An electron in a hexagonal nanocrystal with 7 facets

In nm, the crystal is cut out by z ≥ −3 and x + z ≤ 6, with their images under rotations by 60° about z. Bound the lowest eigenvalue λ of the continuum −∇² with hard walls, and the confinement energy 38.1λ/m meV for an effective mass of m = 0.067 electron masses.

Bounds are rounded outwards (lower ones down, upper ones up). Gaps, percentages and energies in meV come from the printed bounds.

facet | copies | corners | area | distance from (0, 0, 1/2) | copies×area/distance
z = −3 | 1 | (−9, −3√3, −3), (0, −6√3, −3), (9, −3√3, −3), (9, 3√3, −3), (0, 6√3, −3), (−9, 3√3, −3) | 162√3 | 7/2 | 324√3/7
x + z = 6 | 6 | (9, −3√3, −3), (9, 3√3, −3), (0, 0, 6) | 27√6 | 11√2/4 | 648√3/11

The volume is 189√3 + 297√3 = 486√3, and a ball of that volume has a lower level (Faber–Krahn), so λ ≥ 0.2876. A trial state that is constant on scaled copies of the surface gives λ ≤ π²Σ(area/distance)/(3×volume) ≈ π²×182.20/(3×841.78), at most 0.7121.

The section at height z has the area S = 72√3 − 24√3 z + 2√3 z² for −3 ≤ z ≤ 6. By Faber–Krahn in the plane it costs at least V = (2.4048255…)²π/S, so the lowest level of −f″ + Vf is a lower bound. With each slab's least V, integrate −f″ + Vf = 0.362f downwards from f(6) = 0:

down to z | largest S | V ≥ | −f′/f
5.5 | 0.8660 | 20.9 | 4.63
5 | 3.464 | 5.24 | 2.39
4.5 | 7.794 | 2.33 | 1.59
4 | 13.86 | 1.31 | 1.17
3.5 | 21.65 | 0.839 | 0.895
3 | 31.18 | 0.582 | 0.697
2.5 | 42.44 | 0.428 | 0.542
2 | 55.43 | 0.327 | 0.412
1.5 | 70.148 | 0.259 | 0.298
1 | 86.60 | 0.209 | 0.192
0.5 | 104.8 | 0.173 | 0.087
0 | 124.7 | 0.145 | −0.022
−0.5 | 146.4 | 0.124 | −0.145
−1 | 169.7 | 0.107 | −0.298
−1.5 | 194.9 | 0.0932 | −0.513
−2 | 221.7 | 0.0819 | −0.891
−2.5 | 250.3 | 0.0725 | −1.91
−3 | 280.6 | 0.0647 | −104

With no node, λ ≥ 0.362. Among states even under x → −x and y → −y, Liu's Crouzeix–Raviart bound (12156 faces) puts the first two levels above 0.395 and 0.777. Given the second, Lehmann–Goerisch turns each Ritz upper bound into a lower one, here with polynomials on 55 tetrahedra:

degree | functions | lower | upper | gap/upper | time
2 | 63 | 0.422 | 0.455 | 7.3% | 20 ms
3 | 223 | 0.4390 | 0.4410 | 0.45% | 40 ms
4 | 542 | 0.44004 | 0.44024 | 0.045% | 60 ms
6 | 1877 | 0.440148 | 0.440177 | 0.0066% | 0.4 s

With 0.440148 ≤ λ ≤ 0.440177, the energy is 250.293 to 250.310 meV, of which Faber–Krahn proves 65% and the slices 82%. The lowest level that is odd under x → −x lies in [0.73561, 0.73660], by the same method, so it is 167.99 to 168.58 meV higher.